Sharing the kinetic energy among the terms of the potential −2/r^(3/2) + 2 ln r + r⁴

In the continuum in three dimensions, H = −∇² + V(r) (ħ = 1, mass ½), with V(r) = −2/r^(3/2) + 2 ln r + r⁴. Bound the lowest level E for ℓ = 1, ℓ = 3 and ℓ = 5 by splitting H into three one-term problems. Errors, in brackets, are relative to the kinetic energy.

Bounds are rounded outwards (lower ones down, upper ones up), and the scaled levels ε are rounded down. Errors come from the printed numbers.

Give each term a share x of T = −∇². The lowest level of a sum is at least the sum of the lowest levels, which by scaling are 16ε/x³ for −2/r^(3/2), 2[ε − ½ ln(2/x)] for 2 ln r and x^(2/3) ε for r⁴. Each ε is the level for coefficients of unit size. It depends on λ, where the centrifugal term is (λ² − ¼)/r². Validated node counts bound ε from below. The best shares make ⟨T⟩ equal in the pieces' own ground states. Next, λ²/r² can have its own shares y, so that a piece's kinetic part is proportional to x(−d²/dr² − 1/(4r²)) + yλ²/r², and its own λ is λ√(y/x). The best y make the pieces agree on ⟨1/r²⟩ too. Moments are uncertified, as is a piece's slack, which is its energy in the true state minus its lowest level. Errors are measured from the middle of the true level's interval.

For ℓ = 1, λ = 1.5, and the true level has 4.6198 < E < 4.6199, ⟨T⟩ ≈ 6.16 and ⟨1/r²⟩ ≈ 1.78. With ε = −0.00265371, 1.64114 and 7.10844, equal shares give −1.146 + 1.491 + 3.417, or E ≥ 3.76 (14%), and ⟨T⟩ ≈ 10.3, 3.00 and 6.83. Shares 0.379, 0.163 and 0.458 give −0.780 + 0.775 + 4.224, or E ≥ 4.21 (6.7%), with ⟨T⟩ ≈ 6.17, 6.13 and 6.15, and ⟨1/r²⟩ ≈ 2.24, 1.84 and 1.53. With both kinds of share:
term | x | y | own λ | ε | level | ⟨1/r²⟩ | share of slack
−2/r^(3/2) | 0.095 | 0.484 | 3.3857 | −0.0000387794 | −0.7237 | 1.81 | 51%
2 ln r | 0.14 | 0.172 | 1.6626 | 1.71184 | 0.7644 | 1.80 | 24%
r⁴ | 0.765 | 0.344 | 1.0059 | 5.41367 | 4.5283 | 1.80 | 25%
This sums to E ≥ 4.569 (0.83%), so y removes 88% of the error. The radial function r exp(−½(r/b)²) has ⟨H⟩ ≈ 2.5/b² − 1.38273/b^(3/2) + 0.703157 + 2 ln b + 8.75b⁴. At b = 0.644 that is 6.0279 − 2.6755 − 0.1770 + 1.5051, so E ≤ 4.681 (0.99%). The radial function r exp(−½(r/b)^1.8) has ⟨H⟩ ≈ 1.97484/b² − 1.18831/b^(3/2) + 0.923315 + 2 ln b + 14.584b⁴. At b = 0.568 that is 6.1212 − 2.7759 − 0.2080 + 1.5180, so E ≤ 4.656 (0.59%).

For ℓ = 3, λ = 3.5, and the true level has 14.11294 < E < 14.11295, ⟨T⟩ ≈ 10.7 and ⟨1/r²⟩ ≈ 0.668. With ε = −0.000032362, 2.28414 and 14.9234, equal shares give −0.01 + 2.78 + 7.17, or E ≥ 9.9 (39%), and ⟨T⟩ ≈ 0.126, 3.00 and 14.3. Shares 0.11, 0.0932 and 0.7968 give −0.389 + 1.502 + 12.826, or E ≥ 13.93 (1.7%), with ⟨T⟩ ≈ 10.6, 10.7 and 10.7, and ⟨1/r²⟩ ≈ 0.788, 0.728 and 0.653. With both kinds of share:
term | x | y | own λ | ε | level | ⟨1/r²⟩
−2/r^(3/2) | 0.014 | 0.128 | 10.583 | −0.0000000616741 | −0.35962 | 0.666
2 ln r | 0.047 | 0.108 | 5.3056 | 2.64082 | 1.53089 | 0.666
r⁴ | 0.939 | 0.764 | 3.1571 | 13.4882 | 12.93395 | 0.668
This sums to E ≥ 14.1052 (0.072%), so y removes 96% of the error. The radial function r³ exp(−½(r/b)^2.2) has ⟨H⟩ ≈ 5.6917/b² − 0.894132/b^(3/2) + 1.165086 + 2 ln b + 15.27212b⁴. At b = 0.729 that is 10.70994 − 1.43652 + 0.53292 + 4.31330, so E ≤ 14.1197 (0.063%).

For ℓ = 5, λ = 5.5, and the true level has 23.76116 < E < 23.76117, ⟨T⟩ ≈ 16.6 and ⟨1/r²⟩ ≈ 0.454. With ε = −0.00000262734, 2.67263 and 23.9406, equal shares give −0.001 + 3.55 + 11.51, or E ≥ 15.0 (53%), and ⟨T⟩ ≈ 0.0102, 3.00 and 23.0. Shares 0.0525, 0.0602 and 0.8873 give −0.291 + 1.842 + 22.106, or E ≥ 23.65 (0.67%), with ⟨T⟩ ≈ 16.6, 16.6 and 16.6, and ⟨1/r²⟩ ≈ 0.516, 0.486 and 0.450. With both kinds of share:
term | x | y | own λ | ε | level | ⟨1/r²⟩
−2/r^(3/2) | 0.0057 | 0.0583 | 17.590 | −0.00000000316088 | −0.27309 | 0.455
2 ln r | 0.026 | 0.0674 | 8.8554 | 3.10457 | 1.86633 | 0.454
r⁴ | 0.9683 | 0.8743 | 5.2262 | 22.646 | 22.16485 | 0.454
This sums to E ≥ 23.7580 (0.019%), so y removes 97% of the error. The radial function r⁵ exp(−½(r/b)^2.3) has ⟨H⟩ ≈ 9.48823/b² − 0.716008/b^(3/2) + 1.42694 + 2 ln b + 22.60885b⁴. At b = 0.756 that is 16.60128 − 1.08927 + 0.86751 + 7.38526, so E ≤ 23.7648 (0.022%).